Error bounds on the valence s population of Ga in triplet GaAl

GaAl has a bond of 2.74 Å, with z pointing from Ga to Al. Ĥ is the Coulomb Hamiltonian of 6 electrons (38 more are frozen) in 8 orbitals: 9σ² 10σ² 11σ¹ 5π¹ of Hartree–Fock (ROHF) in cc-pVTZ, and the 4 virtual combinations closest to the STO-3G space. Its rounded integrals define a finite-basis problem, not the continuum one. Energies are in mEh, with totals counted from E(ROHF) = −2165.164 Eh. The spin-averaged Fock levels are 9σ −485 (66% on Ga), 10σ −351 (61% on Al), 11σ −102 (58% on Ga), 5π −90/109, 6π 225/262 and 12σ 386 (59% on Al). Percentages are uncertified weights of orbitals on atoms and, below, of vectors in excitations i → a of the ROHF determinant (only the largest are listed).

ψ is the lowest of 384 ³B₁ states (in C₂v), and A is the valence s population of Ga, the number of electrons in that atomic orbital. Operators are projected on these states. Atomic orbitals are the valence STO-3G functions, projected on the active orbitals and Löwdin-orthogonalized. Enclose ⟨A⟩ in ψ from the means E, a and standard deviations σ, Δ of Ĥ, A in trial states φ: configuration interaction truncated by excitation rank. A sharp floor under the second level may be used. Bounds are rounded outwards. Widths are taken from the printed bounds; other table entries, intermediate steps and diagnostics use unrounded values.

As an exception, ratios quoted in the text come from the printed numbers. Bounds on sin θ are rounded up, and the worst-case cos θ down.

The one-electron matrix of A has the rounded eigenvalues 0 (×7), 1. Filling the unrounded ones from either end with 4 up spins and 2 down spins gives A₋ = 0 ≤ A ≤ A₊ = 2. Shell by shell, ROHF gives 2×0.6303 (9σ) + 2×0.3268 (10σ) + 0.0144 (11σ) ≈ 1.929. The determinant's Δ² = 2×0.134² (9σ → 12σ) + 2×0.0965² (10σ → 12σ) + 0.0954² (9σ → 11σ) + 0.0687² (10σ → 11σ) + … ≈ 0.262², and its σ² = 174² is 16% 10σ² → 6π², 14% 9σ 10σ → 5π 6π and 9.1% 9σ² → 5π². The second ³B₁ level (80% 10σ → 11σ), rounded down, is β = 90. A verified Cholesky factorization of Ĥ − β plus a rank-one term proves that only ψ lies below it (this step needs the whole matrix, and is not timed below).

Write ψ = φ cos θ + χ sin θ, with χ ⊥ φ. Any admixture of levels above β adds to the spread of φ's energy, so (Temple, Eckart) tan θ ≤ σ/(β − E), which for CISD is 42.41/(90 + 40.6): at worst, sin θ = 0.309 and cos θ = 0.9510. If B ⪰ 0 has mean b in φ, Cauchy–Schwarz gives ⟨B⟩ ≥ ⟨ψ|B|φ⟩²/b ≥ (b cos θ − Δ sin θ)²/b for a positive bracket (Weinhold). Here a = 1.882 and Δ = 0.3833. For B = A the bracket is 1.882×0.9510 − 0.3833×0.309 = 1.671, so ⟨A⟩ ≥ 1.671²/1.882 ≈ 1.48. For B = 2 − A the bracket is 0.118×0.9510 − 0.3833×0.309 = −0.006, which adds nothing to A₊.

The same steps for each trial state, with the milliseconds taken to find it, give:
φ | dimension | ms | E | σ | a | Δ | sin θ ≤ | lower | upper
ROHF | 1 | <0.1 | 0.0 | 174 | 1.929 | 0.262 | 0.888 | 0.22 | A₊
CIS | 11 | 0.3 | −4.6 | 164 | 1.921 | 0.277 | 0.866 | 0.27 | A₊
CISD | 81 | 0.6 | −40.6 | 42.4 | 1.882 | 0.383 | 0.309 | 1.48 | A₊
CISDT | 221 | 4 | −41.2 | 33.0 | 1.880 | 0.387 | 0.245 | 1.58 | A₊
CISDTQ | 349 | 10 | −42.0 | 4.10 | 1.877 | 0.394 | 0.0311 | 1.850 | 1.901
CISDTQ5 | 383 | 11 | −42.0 | 1.77 | 1.877 | 0.394 | 0.0135 | 1.866 | 1.888

The ROHF value, 1.9285, is first excluded by CISDTQ, and CISDTQ5 proves that correlation in this space lowers ⟨A⟩ by 0.040 to 0.063. The width at CISDTQ5 is 43% of 0.0514, the distance from ROHF's 1.9285 to the uncertified true 1.8771.

Diagonalization (uncertified) gives E₀ = −42.02 and ⟨A⟩ = 1.8771, and locates the slack. For some of the trial states, the table compares the bound on sin θ that an exact E₀ would allow with the true value, and then shows what the error χ is made of and how much it changes ⟨A⟩:
φ | E − E₀ | Eckart's √((E − E₀)/(β − E₀)) | true sin θ | χ | unsigned cosine of χ and (A − a)φ | linear term, sin 2θ ⟨χ, Aφ⟩ | ⟨A⟩ − a
CISD | 1.4 | 0.11 | 0.036 | 46% quadruples | 0.11 | −0.0031 | −0.0048
CISDT | 0.80 | 0.079 | 0.025 | 94% quadruples | 0.099 | −0.0020 | −0.0030
CISDTQ | 0.0091 | 0.0083 | 0.0023 | 82% 5-fold excitations | 0.018 | −3.2×10⁻⁵ | −4.0×10⁻⁵
CISDTQ5 | 0.0016 | 0.0035 | 0.00090 | 99% 6-fold excitations | 0.0080 | −5.7×10⁻⁶ | −7.1×10⁻⁶

At CISDT, the bound on sin θ is 9.8 times the truth: it allows for an error only 132 above E₀, while the root-mean-square excitation is 1300. For CISDT, (A − a)φ is 51% doubles and χ mainly quadruples, and taking the two as parallel overstates the linear term 10-fold.

With CISDTQ5's sin θ ≤ 0.0135, other observables are bounded too:
observable | range | ROHF | a | Δ | lower | upper
spatial extent, Σr² over the 6 active electrons, about the centre of nuclear charge (in a₀²) | [54, 143.1] | 103.91 | 102.71 | 13.1 | 102.35 | 103.07
spin population of Ga, n↑ − n↓ on that atom for the largest S_z | [−2, 4] | 1.138 | 1.113 | 0.745 | 1.092 | 1.134

Varying Ga–Al, with new orbitals, CISDTQ5 gives:
Ga–Al | β − E | σ | sin θ ≤ | range | a | Δ | lower | upper
2.40 Å | 124 | 1.42 | 0.0115 | [0, 2] | 1.818 | 0.447 | 1.807 | 1.829
2.74 Å | 132 | 1.77 | 0.0135 | [0, 2] | 1.877 | 0.394 | 1.866 | 1.888
3.20 Å | 141 | 2.33 | 0.0166 | [0, 2] | 1.918 | 0.351 | 1.905 | 1.930
3.70 Å | 137 | 2.91 | 0.0213 | [0, 2] | 1.936 | 0.331 | 1.920 | 1.949
4.40 Å | 113 | 3.61 | 0.0320 | [0, 2] | 1.943 | 0.323 | 1.920 | 1.963

So ⟨A⟩ rises at each step up to 3.20 Å.